Ground-state bootstrap of two planar rotors with chiral coupling

The angles φⱼ have period 2π, and nⱼ = −i ∂/∂φⱼ has no cut-off. H = n₁² + n₂² + V, with
  V = −4 cos 2φ₁ + 6 sin(φ₁ − φ₂) − 4 cos 2φ₂.
Bound the ground energy E₀ on both sides.

Bounds are rounded outwards (lower ones down, upper ones up). Gaps and growth factors come from the printed numbers.

The ground state is invariant under (φ₁, φ₂) → (−φ₁, −φ₂ + π), (φ₁, φ₂) → (φ₁ + π, φ₂ + π) and (φ₁, φ₂) → (φ₂, φ₁ + π). For an angle θ, write i[H, θ] = 2κm with [θ, m] = i, and V′ = i[m, V]. The stationarity of m sin tθ is the recursion 2κt⟨m cos tθ m⟩ = ⟨V′ sin tθ⟩ − ½κt³⟨cos tθ⟩. For instance, at t = 1:
  θ = 2φ₁: κ = 4, m = 0.5n₁, V′ = 4 sin 2φ₁ + 3 cos(φ₁ − φ₂)
    ⟨m cos θ m⟩ = (4 − 4⟨cos 2φ₁⟩ + 3⟨sin(φ₁ + φ₂)⟩ − 4⟨cos 4φ₁⟩ + 3⟨sin(3φ₁ − φ₂)⟩)/16
  θ = φ₁ − φ₂: κ = 2, m = 0.5n₁ − 0.5n₂, V′ = 4 sin 2φ₁ + 6 cos(φ₁ − φ₂) − 4 sin 2φ₂
    ⟨m cos θ m⟩ = ⟨cos(φ₁ + φ₂)⟩ − 0.25⟨cos(φ₁ − φ₂)⟩ − 0.5⟨cos(3φ₁ − φ₂)⟩ + 0.75⟨sin(2φ₁ − 2φ₂)⟩ − 0.5⟨cos(φ₁ − 3φ₂)⟩

For a real periodic F, H is the local energy ε = (H exp F)/exp F plus a positive form in the operators ∂ⱼ − ∂ⱼF. Take
  F = 0.5 cos 2φ₁ − sin(φ₁ − φ₂) + 0.5 cos 2φ₂
  ∂₁F = −sin 2φ₁ − cos(φ₁ − φ₂)
  ∂₂F = cos(φ₁ − φ₂) − sin 2φ₂
  ε = −2 − 2 cos 2φ₁ + 4 sin(φ₁ − φ₂) − 2 cos 2φ₂ + 0.5 cos 4φ₁ − sin(3φ₁ − φ₂) − cos(2φ₁ − 2φ₂) − sin(φ₁ − 3φ₂) + 0.5 cos 4φ₂
A sum of squares proves ε ≥ −6.01, so E₀ ≥ −6.01.

At level L, an operator O combines products of up to L of V's exponentials, and of up to L − 1 with one nⱼ. Every state has ⟨O†O⟩ ≥ 0, and the ground state is stationary and has ⟨O†[H, O]⟩ ≥ 0 too. The least and greatest ⟨H⟩ that they allow bound E₀, by exactly checked semidefinite duals. The gap is from the lower bound to the best trial energy, relative to the zero-point energy, E₀ − min V ≈ 4.76.

L | operators | lower, from ⟨O†O⟩ alone | lower | upper | gap | seconds
1 | 9 | −5.99 | −5.72 | none | 0.10 | 0.1
2 | 35 | −5.289 | −5.2501 | −3.77 | 0.0020 | 0.3
3 | 85 | −5.2461 | −5.24067 | −4.78 | 2.8×10⁻⁵ | 2
4 | 159 | −5.2417 | −5.2405418 | −4.87 | 5.7×10⁻⁷ | 16

Trial states give E₀ ≤ −4.84 (a product state) and E₀ ≤ −5.2405391 (all |nⱼ| ≤ 15). The bootstrap's upper bound can't pass about −5.159, the ground energy with n shifted by (0, 0.5), whose commutators are the same. With constraints left out at level 2:

restriction | lower | distance from the best trial energy grows by
no exponential multiplies an nⱼ | −5.320 | ×8.3
only multiples of one term's angle | −5.268 | ×2.9
⟨O†[H, O]⟩ ≥ 0 only at level 1, stationarity kept | −5.285 | ×4.7
no product of two exponentials | −5.328 | ×9.1
no new operator uses φ₁ − φ₂ | −5.312 | ×7.5

The constraints bound other means too. The last two columns are uncertified.

mean of | certified at level 2, with ⟨H⟩ ≤ the trial energy | an optimum of ⟨O†O⟩ ≥ 0 at level 1 | product state
sin(φ₁ − φ₂) | [−0.634, −0.610] | −0.62 | −0.55
cos 2φ₁ | [0.387, 0.424] | 0.47 | 0.47
n₁² | [0.829, 0.913] | 0.76 | 1.12
n₁n₂ | [−0.347, −0.303] | −0.30 | 0 within 10⁻⁴

The harmonic approximation min V + ½Σω, with min V ≈ −10 and ω ≈ 5.06, 6.32, gives −4.31, which is provably too high.